The mean radius and kinetic energy of a donor with a central-cell attraction, for l = 0

One particle moves in the 3D continuum with H = −½∇² + V, where V = −1/r − exp(−r)/(2r). Its lowest state with angular momentum l = 0 is ψ, with energy E₀. Enclose the mean radius ⟨r⟩ and the kinetic energy ⟨T⟩, using trial functions that are exp(−κr) times a polynomial of n terms. Bounds are rounded outwards. Widths are taken from the printed bounds; other table entries, intermediate steps and diagnostics use unrounded values.

The bound τ is rounded up, except where it multiplies another number. The table's energies E and the margin after “within” are rounded up too.

The exponential is at most 1, so V ≥ −3/(2r), and the second l = 0 level is at least that Coulomb problem's, β = −9/32.

Take the radial trial function φ = (1 + r/50)g, with g = exp(−3r/2). Averages over the density g²r² are [rᵏ exp(−μr)] = (27/2)(k + 2)!/(3 + μ)^(k + 3). Hφ = hg, with h = 12/(25r) − 217/200 − 9r/400 + (−1/(2r) − 1/100) exp(−r). The squared norm is 1 + 1/25 + 1/1875 = 1951/1875, while [(1 + r/50)h] = 18/25 − 5377/5000 − 221/5000 − 3/5000 − 27/64 − 27/3200 − 81/1280000 ≈ −0.830576 and [h²] ≈ 0.666105. So E ≈ −0.79822, which before rounding leaves the variance σ² ≈ 0.0029998. By Temple and Eckart, φ's angle to ψ has tan θ ≤ τ = σ/(β − E) = 0.054770/0.51697 ≈ 0.106.

A small angle alone does not bound an unbounded A. But expanding ⟨ψ|A|φ⟩ about either state shows that their means differ by at most τ(Δ + Δ_ψ), where Δ and Δ_ψ are the standard deviations of A in φ and ψ. For A = r, φ has ⟨A⟩ = 5930/5853 ≈ 1.013 and ⟨A²⟩ = 2670/1951, so Δ = 0.5848. The gap limits ψ's spread: Aψ's excited part has the energy ½⟨A′²⟩, so Δ_ψ² ≤ ⟨A′²⟩/(2(β − E)) ≤ 0.9835². So ⟨A⟩ ≤ 1.013 + 0.1059×(0.5848 + 0.9835) ≈ 1.180. From below, A ≥ 0 is enough (Weinhold): ⟨A⟩ ≥ ⟨ψ|A|φ⟩²/1.013 ≥ (1.013 − 0.1059×0.5848)²/(1.013(1 + τ²)) ≈ 0.8831.

Take A = T. For l = 0, the kinetic energy T obeys T/2 − 3/(2r) ≥ −9/4, so T ≤ 2(H + 9/4). The error δ = φ − ψ cos θ has ‖δ‖² ≤ τ²/(1 + τ²) = 0.0111 and, by Temple, ⟨δ|H − E₀|δ⟩ = E − E₀ ≤ σ²/(β − E) = 0.005803. So ⟨δ|T|δ⟩ ≤ 2(0.00580 + 0.0111×1.452) ≈ 0.0439. In φ, ⟨A⟩ = 17103/15608 ≈ 1.096, and since √⟨A⟩ is a norm, cos θ √⟨A⟩ in ψ is within 0.210 of 1.047. That gives [0.70, 1.60].

Each row takes the round κ with the least τ, in a range set by a numerical estimate of ⟨r⟩, with round coefficients up to n = 2 and Ritz vectors beyond, all evaluated in exact rationals. The times leave out the search:
n | κ | ms | E | σ | τ | ⟨r⟩ in φ | in ψ | ⟨T⟩ in φ | in ψ
1 | 3/2 | 0.5 | −0.796875 | 0.0695 | 0.135 | 1.000 | [0.83, 1.22] | 1.125 | [0.63, 1.80]
2 | 3/2 | 0.8 | −0.798221 | 0.0548 | 0.106 | 1.013 | [0.88, 1.18] | 1.096 | [0.70, 1.60]
3 | 8/5 | 3 | −0.800736 | 0.00361 | 0.00696 | 1.075 | [1.065, 1.086] | 1.002 | [0.974, 1.030]
4 | no smaller τ found | – | – | – | – | – | – | – | –
6 | 5/3 | 6 | −0.800742 | 0.000417 | 0.000803 | 1.0754 | [1.0743, 1.0767] | 1.0013 | [0.9980, 1.0045]
8 | 7/4 | 8 | −0.800742 | 3.36×10⁻⁵ | 6.47×10⁻⁵ | 1.07538 | [1.07530, 1.07549] | 1.00125 | [1.00099, 1.00151]
12 | 7/4 | 23 | −0.800742 | 3.69×10⁻⁷ | 7.11×10⁻⁷ | 1.0753836 | [1.0753827, 1.0753848] | 1.0012528 | [1.0012499, 1.0012557]

The last intervals are 0.00020% and 0.00058% of their middles wide. Finite differences (uncertified) give ⟨r⟩ = 1.075 and ⟨T⟩ = 1.001, and the rest of the spectrum from −0.151, so β keeps 80% of the gap. The worked φ's true tan θ is 0.053, against 0.11. For ⟨r⟩, the true Δ_ψ is 0.636, against the last row's bound of 0.982.